Pair creation of bosons on a tree of six sites

The a are boson annihilation operators. Enclose the lowest eigenvalue E₀ of
  (a) H = 6a₁†a₁ + 6a₂†a₂ + 7a₃†a₃ + 9a₄†a₄ + 9a₅†a₅ + 9a₆†a₆ + (a₁a₂ + 2a₂a₃ + 2a₃a₄ + 2a₃a₅ + 2a₃a₆ + h.c.)
  (b) H = 7a₁†a₁ + 5a₂†a₂ + 7a₃†a₃ + 5a₄†a₄ + 5a₅†a₅ + 5a₆†a₆ + (2a₁a₂ + 2a₂a₃ + 2a₃a₄ + 2a₃a₅ + 2a₃a₆ + h.c.)
  (c) H = 10a₁†a₁ + 5a₂†a₂ + 7a₃†a₃ + 7a₄†a₄ + 5a₅†a₅ + 5a₆†a₆ + (2a₁a₂ + 2a₂a₃ + 2a₃a₄ + 2a₃a₅ + 2a₃a₆ + h.c.)

Bounds are rounded outwards (lower ones down, upper ones up). Percentages come from the rounded numbers as printed.

(a) Write |A|² for A†A, and share each pair term between the squares of its two sites:
  |10a₁ + a₂†|² = 1 + 100a₁†a₁ + a₂†a₂ + (10a₁a₂ + h.c.)
  |a₁† + 10a₂ + 2a₃†|² = 5 + a₁†a₁ + 100a₂†a₂ + 4a₃†a₃ + (10a₁a₂ + 2a₃†a₁ + 20a₂a₃ + h.c.)
  |a₂† + 6a₃ + a₄† + a₅† + a₆†|² = 4 + a₂†a₂ + 36a₃†a₃ + a₄†a₄ + a₅†a₅ + a₆†a₆ + (6a₂a₃ + a₄†a₂ + a₅†a₂ + a₆†a₂ + 6a₃a₄ + 6a₃a₅ + 6a₃a₆ + a₅†a₄ + a₆†a₄ + a₆†a₅ + h.c.)
  |a₃† + 8a₄|² = 1 + a₃†a₃ + 64a₄†a₄ + (8a₃a₄ + h.c.)
  |a₃† + 8a₅|² = 1 + a₃†a₃ + 64a₅†a₅ + (8a₃a₅ + h.c.)
  |a₃† + 8a₆|² = 1 + a₃†a₃ + 64a₆†a₆ + (8a₃a₆ + h.c.)
Subtracting these from H with weights 1/20, 1/20, 1/6, 1/8, 1/8, 1/8 leaves R, where
  120R = −161 + 114a₁†a₁ + 94a₂†a₂ + 51a₃†a₃ + 100a₄†a₄ + 100a₅†a₅ + 100a₆†a₆ − (12a₃†a₁ + 20a₄†a₂ + 20a₅†a₂ + 20a₆†a₂ + 20a₅†a₄ + 20a₆†a₄ + 20a₆†a₅ + h.c.).
Its quadratic part is diagonally dominant, hence nonnegative, so E₀ ≥ −161/120 ≥ −1.3417.

For an upper bound, take (16 − a₁†a₂† − 2a₂†a₃† − 2a₃†a₄† − 2a₃†a₅† − 2a₃†a₆†)|0⟩. With amplitudes v₀ and vᵢⱼ, pair couplings g and frequencies ω, the energy is 2v₀Σ gᵢⱼvᵢⱼ + Σ (ωᵢ + ωⱼ)vᵢⱼ² over the squared norm. So ⟨H⟩ = [32·(−17) + 12 + 13·4 + 16·4 + 16·4 + 16·4]/273 = −96/91 ≤ −1.0549.

Hence −1.3417 ≤ E₀ ≤ −1.0549, a gap of 27% of the trial energy's depth below the vacuum (at 0). Numerically (uncertified) E₀ ≈ −1.2346, so the upper bound has 63% of the slack.

(b) Take
  |6a₁ + a₂†|² = 1 + 36a₁†a₁ + a₂†a₂ + (6a₁a₂ + h.c.)
  |a₁† + 4a₂ + a₃†|² = 2 + a₁†a₁ + 16a₂†a₂ + a₃†a₃ + (4a₁a₂ + a₃†a₁ + 4a₂a₃ + h.c.)
  |a₂† + 5a₃ + a₄† + a₅† + a₆†|² = 4 + a₂†a₂ + 25a₃†a₃ + a₄†a₄ + a₅†a₅ + a₆†a₆ + (5a₂a₃ + a₄†a₂ + a₅†a₂ + a₆†a₂ + 5a₃a₄ + 5a₃a₅ + 5a₃a₆ + a₅†a₄ + a₆†a₄ + a₆†a₅ + h.c.)
  |a₃† + 4a₄|² = 1 + a₃†a₃ + 16a₄†a₄ + (4a₃a₄ + h.c.)
  |a₃† + 4a₅|² = 1 + a₃†a₃ + 16a₅†a₅ + (4a₃a₅ + h.c.)
  |a₃† + 4a₆|² = 1 + a₃†a₃ + 16a₆†a₆ + (4a₃a₆ + h.c.)
Subtracting these from H with weights 1/6, 1/4, 1/5, 1/4, 1/4, 1/4 leaves R, where
  60R = −133 + 45a₁†a₁ + 38a₂†a₂ + 60a₃†a₃ + 48a₄†a₄ + 48a₅†a₅ + 48a₆†a₆ − (15a₃†a₁ + 12a₄†a₂ + 12a₅†a₂ + 12a₆†a₂ + 12a₅†a₄ + 12a₆†a₄ + 12a₆†a₅ + h.c.).
Its quadratic part is diagonally dominant, hence nonnegative, so E₀ ≥ −133/60 ≥ −2.2167.

For an upper bound, take (7 − a₁†a₂† − a₂†a₃† − a₃†a₄† − a₃†a₅† − a₃†a₆†)|0⟩. So ⟨H⟩ = [14·(−10) + 12 + 12 + 12 + 12 + 12]/54 = −40/27 ≤ −1.4814.

Hence −2.2167 ≤ E₀ ≤ −1.4814, a gap of 50% of the trial energy's depth below the vacuum (at 0). Numerically E₀ ≈ −1.9025, so the upper bound has 57% of the slack.

(c) Take
  |6a₁ + a₂†|² = 1 + 36a₁†a₁ + a₂†a₂ + (6a₁a₂ + h.c.)
  |a₁† + 8a₂ + 2a₃†|² = 5 + a₁†a₁ + 64a₂†a₂ + 4a₃†a₃ + (8a₁a₂ + 2a₃†a₁ + 16a₂a₃ + h.c.)
  |a₂† + 6a₃ + a₄† + a₅† + a₆†|² = 4 + a₂†a₂ + 36a₃†a₃ + a₄†a₄ + a₅†a₅ + a₆†a₆ + (6a₂a₃ + a₄†a₂ + a₅†a₂ + a₆†a₂ + 6a₃a₄ + 6a₃a₅ + 6a₃a₆ + a₅†a₄ + a₆†a₄ + a₆†a₅ + h.c.)
  |a₃† + 6a₄|² = 1 + a₃†a₃ + 36a₄†a₄ + (6a₃a₄ + h.c.)
  |a₃† + 4a₅|² = 1 + a₃†a₃ + 16a₅†a₅ + (4a₃a₅ + h.c.)
  |a₃† + 4a₆|² = 1 + a₃†a₃ + 16a₆†a₆ + (4a₃a₆ + h.c.)
Subtracting these from H with weights 1/4, 1/16, 1/6, 1/6, 1/4, 1/4 leaves R, where
  48R = −91 + 45a₁†a₁ + 28a₂†a₂ + 4a₃†a₃ + 40a₄†a₄ + 40a₅†a₅ + 40a₆†a₆ − (6a₃†a₁ + 8a₄†a₂ + 8a₅†a₂ + 8a₆†a₂ + 8a₅†a₄ + 8a₆†a₄ + 8a₆†a₅ + h.c.).
The quadratic part of 48R is |−3a₁ + 2a₃|² + 36|a₁|² + (8/5)|−a₂ + 5a₄ − a₅ − a₆|² + (12/5)|−a₂ + 4a₅ − a₆|² + 6|2a₂ − a₆|² + 30|a₆|², so E₀ ≥ −91/48 ≥ −1.8959.

For an upper bound, take (7 − a₁†a₂† − a₂†a₃† − a₃†a₄† − a₃†a₅† − a₃†a₆†)|0⟩. So ⟨H⟩ = [14·(−10) + 15 + 12 + 14 + 12 + 12]/54 = −25/18 ≤ −1.3888.

Hence −1.8959 ≤ E₀ ≤ −1.3888, a gap of 37% of the trial energy's depth below the vacuum (at 0). Numerically E₀ ≈ −1.7497, so the upper bound has 71% of the slack.